Frustrating spins 1/2 on a 7-site fragment of the face-centred cubic lattice

All 7 sites have spin s = 1/2. H = Σ J Sᵢ·Sⱼ over 10 bonds:
J = 3 on 4–5, 4–6, 4–7
J = 1 on 1–2, 1–3, 1–7, 2–4, 3–4
J = x on 2–7, 3–7
As x rises from 0, bound the first point x* at which the ground state's total spin changes.

Bounds are rounded outwards (lower ones down, upper ones up), and the intercepts and slopes of the states' lines are rounded up. Percentages come from the printed bounds.

Write H = A + xB. For x ≤ 0, Lieb–Mattis applies to the sublattices {1,4} and {2,3,5,6,7}, of spins 2×1/2 = 1 and 5×1/2 = 5/2, so S = 3/2. Let E be the lowest energy with S = 3/2, and F that of the other 3 sectors. Certified diagonalization (<0.1 s) gives, at x = 0:
S | multiplets | energy ≥ | slope ⟨B⟩ ≤
1/2 | 14 | −4.495 | −0.100
3/2 | 14 | −5.269 | 0.472
5/2 | 6 | −3.391 | 0.461
7/2 | 1 | 3.499 | 0.501

Split B into solvable pieces, with S(…) summing spins:
  S₇·S(2,3) ≥ −(1/2)×(1 + 1) = −1
So B ≥ −1. By Weyl, F ≥ −4.495 − x while E's state at x = 0 gives E ≤ −5.268 + 0.472x, so x* ≥ 0.773/1.472 ≥ 0.525.

E and F are concave, so they lie above their chords and below their states' lines ⟨A⟩ + x⟨B⟩. The spin holds while one of E's lines is under F's chords, and has changed once one of F's lines is under E's chords. A coarse scan first finds the spin changed at x = 1, so start there.
x = 1: E ≥ −4.809 with line −5.246 + 0.438x, and F ≥ −5.025 (S = 1/2) with line −4.215 − 0.809x.
  −5.246 + 0.438x minus F's chord is −0.751 at 0 and 0.217 at 1, so x* ≥ 1×0.751/0.968 ≥ 0.775.
  −4.215 − 0.809x minus E's chord is 1.054 at 0 and −0.215 at 1, so x* ≤ 1×1.054/1.269 ≤ 0.831.
x = 0.8: E ≥ −4.898 with line −5.258 + 0.451x, and F ≥ −4.869 (S = 1/2) with line −4.274 − 0.742x.
  [0, 0.8] is safe: at worst, at 0.8, −4.897 < −4.869.
  −5.258 + 0.451x minus F's chord is −0.0282 at 0.8 and 0.218 at 1, so x* ≥ 0.8 + 0.2×0.0282/0.2462 ≥ 0.8229.
  −4.274 − 0.742x minus E's chord is 0.0304 at 0.8 and −0.207 at 1, so x* ≤ 0.8 + 0.2×0.0304/0.2374 ≤ 0.8257.
x = 0.827: E ≥ −4.8854 with line −5.2569 + 0.4493x, and F ≥ −4.8892 (S = 1/2) with line −4.2662 − 0.7532x.
  −5.2569 + 0.4493x minus F's chord is −0.02846 at 0.8 and 0.0038711 at 0.827, so x* ≥ 0.8 + 0.027×0.02846/0.0323311 ≥ 0.8237.
  −4.2662 − 0.7532x minus E's chord is 0.02924 at 0.8 and −0.0036964 at 0.827, so x* ≤ 0.8 + 0.027×0.02924/0.0329364 ≤ 0.8240.

So 0.8237 ≤ x* ≤ 0.8240. The width is 0.036% of the lower end, and Weyl's bound reached 64% of that end. To first order in x, S = 1/2 would cross at (−4.495 + 5.269)/(0.472 + 0.1) ≈ 1.35. Classical spins start to cant near 0.933. Further diagonalization finds a ground state with S = 1/2 at x = 0.826, 1, 1.5, 2, 3, 5 and 10.